Sobolev-type inequalities for a quadratic-plus-cubic potential on the line

(a) A particle on the line has H = −d²/dx² + V with V = 2|x|³ + x²/2 (ħ²/2m = 1). E₀ is its lowest energy. Bound E₀ from below by integrals over the classically allowed region.
(b) As in (a), with V = 2|x|³ + 4x².
(c) As in (a), with V = 2|x|³ + 9x².

Bounds are rounded outwards (lower ones down, upper ones up), and integrals are rounded up. Gaps and percentages come from the rounded numbers as printed.

(a) The ground state has no node, so work among even states. By symmetry all formulas are written for x > 0.

On the line, a well −v binds with energy at most κ², where κ^(2p − 1) = Cₚ∫vᵖ, C₁ = 1/2, C₂ = 3/16 and C₃ = 5/36 (Keller's sharp form of Sobolev's inequality). V increases, so with μ = V(R) it is at least μ − v, where v = μ − V on |x| < R and 0 elsewhere.

With x = Rs, μ − V = a(1 − s³) + b(1 − s²), where a = 2R³ and b = R²/2. With Iₚ = ∫vᵖ over (0, R), E₀ ≥ μ − (2CₚIₚ)^(2/(2p − 1)).

I₁ = R(3a/4 + 2b/3) = 3R⁴/2 + R³/3. At R = 0.8, with each term rounded up, that is at most 0.6144 + 0.1707 = 0.7851, so E₀ ≥ 2·0.8³ + (1/2)·0.8² − (0.7851)² > 0.727.

I₂ = R(9a²/14 + 7ab/6 + 8b²/15) = 18R⁷/7 + 7R⁶/6 + 2R⁵/15. At R = 1.1, with each term rounded up, that is at most 5.011 + 2.067 + 0.215 = 7.293, so E₀ ≥ 2·1.1³ + (1/2)·1.1² − ((3/8)·7.293)^(2/3) > 1.311.

I₃ = R(81a³/140 + 67a²b/42 + 59ab²/40 + 16b³/35) = 162R¹⁰/35 + 67R⁹/21 + 59R⁸/80 + 2R⁷/35. At R = 1.3, with each term rounded up, that is at most 63.9 + 33.9 + 6.1 + 0.4 = 104.3, so E₀ ≥ 2·1.3³ + (1/2)·1.3² − ((5/18)·104.3)^(2/5) > 1.394.

Upper bound. The mean energy of any trial state is at least E₀. The state ψ = e^(−a²x²/2) has ⟨xⁿ⁺²⟩/⟨xⁿ⟩ = (n + 1)/(2a²) and ⟨x⟩ = 1/(√π·a), and kinetic energy a²/2. So ⟨H⟩ = a²/2 + 2/(√π·a³) + 1/(4a²), which has a minimum near a = 1.32, and a = 4/3 gives E₀ ≤ 8/9 + 27/(32√π) + 9/64 < 1.506.

So 1.394 ≤ E₀ ≤ 1.506, a gap of 7.5% of the zero-point energy. Numerically (uncertified) E₀ ≈ 1.4996. On the same scale the lower bounds 0.727, 1.311 and 1.394 miss it by 52%, 13% and 7.0%, and the upper by 0.43%.

(b) With x = Rs, μ − V = a(1 − s³) + b(1 − s²), where a = 2R³ and b = 4R².

I₁ = R(3a/4 + 2b/3) = 3R⁴/2 + 8R³/3. At R = 0.6, with each term rounded up, that is at most 0.1944 + 0.576 = 0.7704, so E₀ ≥ 2·0.6³ + 4·0.6² − (0.7704)² > 1.2784.

I₂ = R(9a²/14 + 7ab/6 + 8b²/15) = 18R⁷/7 + 28R⁶/3 + 128R⁵/15. At R = 1, with each term rounded up, that is at most 2.58 + 9.34 + 8.54 = 20.46, so E₀ ≥ 2 + 4 − ((3/8)·20.46)^(2/3) > 2.1099.

I₃ = R(81a³/140 + 67a²b/42 + 59ab²/40 + 16b³/35) = 162R¹⁰/35 + 536R⁹/21 + 236R⁸/5 + 1024R⁷/35. At R = 1.1, with each term rounded up, that is at most 12.1 + 60.2 + 101.2 + 57.1 = 230.6, so E₀ ≥ 2·1.1³ + 4·1.1² − ((5/18)·230.6)^(2/5) > 2.2221.

Upper bound. The state ψ = e^(−a²x²/2) has ⟨xⁿ⁺²⟩/⟨xⁿ⟩ = (n + 1)/(2a²) and ⟨x⟩ = 1/(√π·a), and kinetic energy a²/2. So ⟨H⟩ = a²/2 + 2/(√π·a³) + 2/a², which has a minimum near a = 1.57, and a = 19/12 gives E₀ ≤ 361/288 + 3456/(6859√π) + 288/361 < 2.3356.

So 2.2221 ≤ E₀ ≤ 2.3356, a gap of 4.9% of the zero-point energy. Numerically (uncertified) E₀ ≈ 2.33386. On the same scale the lower bounds 1.2784, 2.1099 and 2.2221 miss it by 45%, 9.6% and 4.8%, and the upper by 0.075%.

(c) With x = Rs, μ − V = a(1 − s³) + b(1 − s²), where a = 2R³ and b = 9R².

I₁ = R(3a/4 + 2b/3) = 3R⁴/2 + 6R³. At R = 0.5, with each term rounded up, that is at most 0.0938 + 0.75 = 0.8438, so E₀ ≥ 2·0.5³ + 9·0.5² − (0.8438)² > 1.7880.

I₂ = R(9a²/14 + 7ab/6 + 8b²/15) = 18R⁷/7 + 21R⁶ + 216R⁵/5. At R = 0.8, with each term rounded up, that is at most 0.54 + 5.51 + 14.16 = 20.21, so E₀ ≥ 2·0.8³ + 9·0.8² − ((3/8)·20.21)^(2/3) > 2.9256.

I₃ = R(81a³/140 + 67a²b/42 + 59ab²/40 + 16b³/35) = 162R¹⁰/35 + 402R⁹/7 + 4779R⁸/20 + 11664R⁷/35. At R = 1, with each term rounded up, that is at most 4.7 + 57.5 + 239 + 333.3 = 634.5, so E₀ ≥ 2 + 9 − ((5/18)·634.5)^(2/5) > 3.0849.

Upper bound. The state ψ = e^(−a²x²/2) has ⟨xⁿ⁺²⟩/⟨xⁿ⟩ = (n + 1)/(2a²) and ⟨x⟩ = 1/(√π·a), and kinetic energy a²/2. So ⟨H⟩ = a²/2 + 2/(√π·a³) + 9/(2a²), which has a minimum near a = 1.82, and a = 9/5 gives E₀ ≤ 81/50 + 250/(729√π) + 25/18 < 3.2024.

So 3.0849 ≤ E₀ ≤ 3.2024, a gap of 3.7% of the zero-point energy. Numerically (uncertified) E₀ ≈ 3.20136. On the same scale the lower bounds 1.7880, 2.9256 and 3.0849 miss it by 44%, 8.6% and 3.6%, and the upper by 0.032%.